Free energy of the spin-½ Heisenberg antiferromagnet on the kagome lattice at T = 5

The infinite kagome lattice has sites A, B and C in each cell (x,y). The bonds are A–B, A–B(−1,0), A–C, A–C(0,−1), B–C, B–C(1,−1) and their translates, where a bare letter means cell 0. Each site has Pauli matrices σ = (X, Y, Z), and H is the sum of σᵢ·σⱼ over bonds. Bound f = −T ln tr e^(−H/T) per site.

Bounds are rounded outwards (lower ones down, upper ones up). Gaps and their scale Δ come from the printed numbers, and Δ is rounded up.

Cover the lattice with copies of a tile of N sites. The product of their Gibbs states gives Nf ≤ −T ln tr e^(−H_tile/T) + ⟨cut bonds⟩ (Gibbs–Bogoliubov). For a lower bound, put bonds related by H's symmetries in one class, and divide each coupling in the tile by the share of its class that the tiles keep. H is then the mean of that tiling's symmetric images, and as f is concave in H, Nf is at least the scaled tile's free energy.

The tile 1 = A, 2 = B, 3 = C has these levels.
total spin 1/2: −3 (×2)
total spin 3/2: 3
The trace is 4e^(3/5) + 4e^(−3/5) ≈ 9.4837, and the cut bonds average zero, so f ≤ −3.7492. Scaling 1–2, 1–3, 2–3 by 2 makes the trace 4e^(6/5) + 4e^(−6/5) ≈ 14.4852, so f ≥ −4.4553.

The tile 1 = A(0,−1), 2 = B(0,−1), 3 = C(0,−1), 4 = A, 5 = B, 6 = C, repeated by (1,0) and (0,2), has these levels.
total spin 0: −9, −1 − 4√2, −5 (×2), −1 + 4√2
total spin 1: the characteristic polynomial has the factor E³ + E² − 33E − 1, and the levels are −7 (×2), −6.252, −5, −1 (×2), −0.030, 1, 5.283
total spin 2: 2 − √17, 1 (×3), 2 + √17
total spin 3: 7
With them unrounded, the trace is e^(9/5) + 6e^(7/5) + e^(1.33) + 3e^(1.25) + 5e^(1) + … ≈ 95.60, so f ≤ −3.8001. Scaling 1–2, 1–3, 2–3, 3–4, 4–5, 4–6, 5–6 by 12/7 makes the trace e^(3.09) + 6e^(12/5) + e^(2.28) + 3e^(2.14) + 5e^(12/7) + … ≈ 187.73, so f ≥ −4.3626.

These are the bounds from the most compact tiles found, with times that leave out that search.
N | bonds kept | f ≥ | f ≤ | time
3 | 3 of 6 | −4.4553 | −3.7492 | 0.01 s
6 | 7 of 12 | −4.3626 | −3.8001 | 0.02 s
9 | 12 of 18 | −4.2356 | −3.8358 | 0.08 s
12 | 18 of 24 | −4.1616 | −3.8791 | 2 s

Now order the sites by y, then x, then letter. Give each a shield, a few earlier sites, and let h be its bonds to earlier sites. By strong subadditivity, f is at least the mean over sites of ⟨h⟩ − T[S(site and shield) − S(shield)]. Each term alone is at least −T ln λmax(R), where R is e^(−h/T) traced over the site.
A has the earlier neighbours B(−1,0), C(0,−1), and R has eigenvalues 2.000, 2.3775 (×3). Its shield then grows by C(1,−1), C(−1,0), C(2,−1), C(−2,0).
B has the earlier neighbours A, C(1,−1), and R has eigenvalues 2.000, 2.3775 (×3). Its shield then grows by C(2,−1), C(−1,0), C(3,−1), C(−2,0).
C has the earlier neighbours B, A, and R has eigenvalues 2.000, 2.3775 (×3). Its shield then grows by C(−1,0), C(2,−1), C(−2,0), C(1,−1).
So −(5/3) ln(2.3775 × 2.3775 × 2.3775) gives f ≥ −4.34. The Markov entropy decomposition instead minimizes that mean over density matrices that agree wherever their images under H's symmetries overlap, with shields grown to k sites. Its gap to the best tiling's f ≤ −3.8791 is given relative to Δ = 0.562, the most that the best lower bound lets f lie below −T ln 2.
k | unknown averages | f ≥ | gap/Δ | time
2 | 2 | −4.0671 | 33% | 0.2 s
3 | 13 | −4.0316 | 27% | 0.2 s
4 | 52 | −4.0295 | 27% | 0.5 s
5 | 233 | −4.0295 | 27% | 2 s
6 | 600 | −4.0275 | 26% | 12 s

These are some uncertified averages in the density matrices that attain those bounds, with a dash where none of them holds the sites.
average | k = 2 | k = 3 | k = 6
⟨XX⟩ on A, B | −0.187 | −0.178 | −0.176
⟨ZZ⟩ on A, C(1,−1) | 0.333 | 0.027 | 0.025
⟨ZZ⟩ on B(−1,0), C(1,−1) | – | −0.008 | −0.003
⟨ZZ⟩ on C(0,−1), C(1,−1) | – | −0.007 | −0.008
⟨ZZ⟩ on A, C(2,−1) | – | 0.034 | 0.001

For comparison, the high-temperature series −T ln 2 − 3T⁻¹ + (17/2)T⁻³ is no bound. It is set beside the bounds on f here.
T | k = 5 ≥ | tiles ≤ | series
20 | −14.013 | −13.974 | −14.012
10 | −7.227 | −7.151 | −7.223
5 | −4.030 | −3.879 | −3.998
5/2 | −2.710 | −2.424 | −2.389
5/4 | −2.274 | −1.834 | 1.086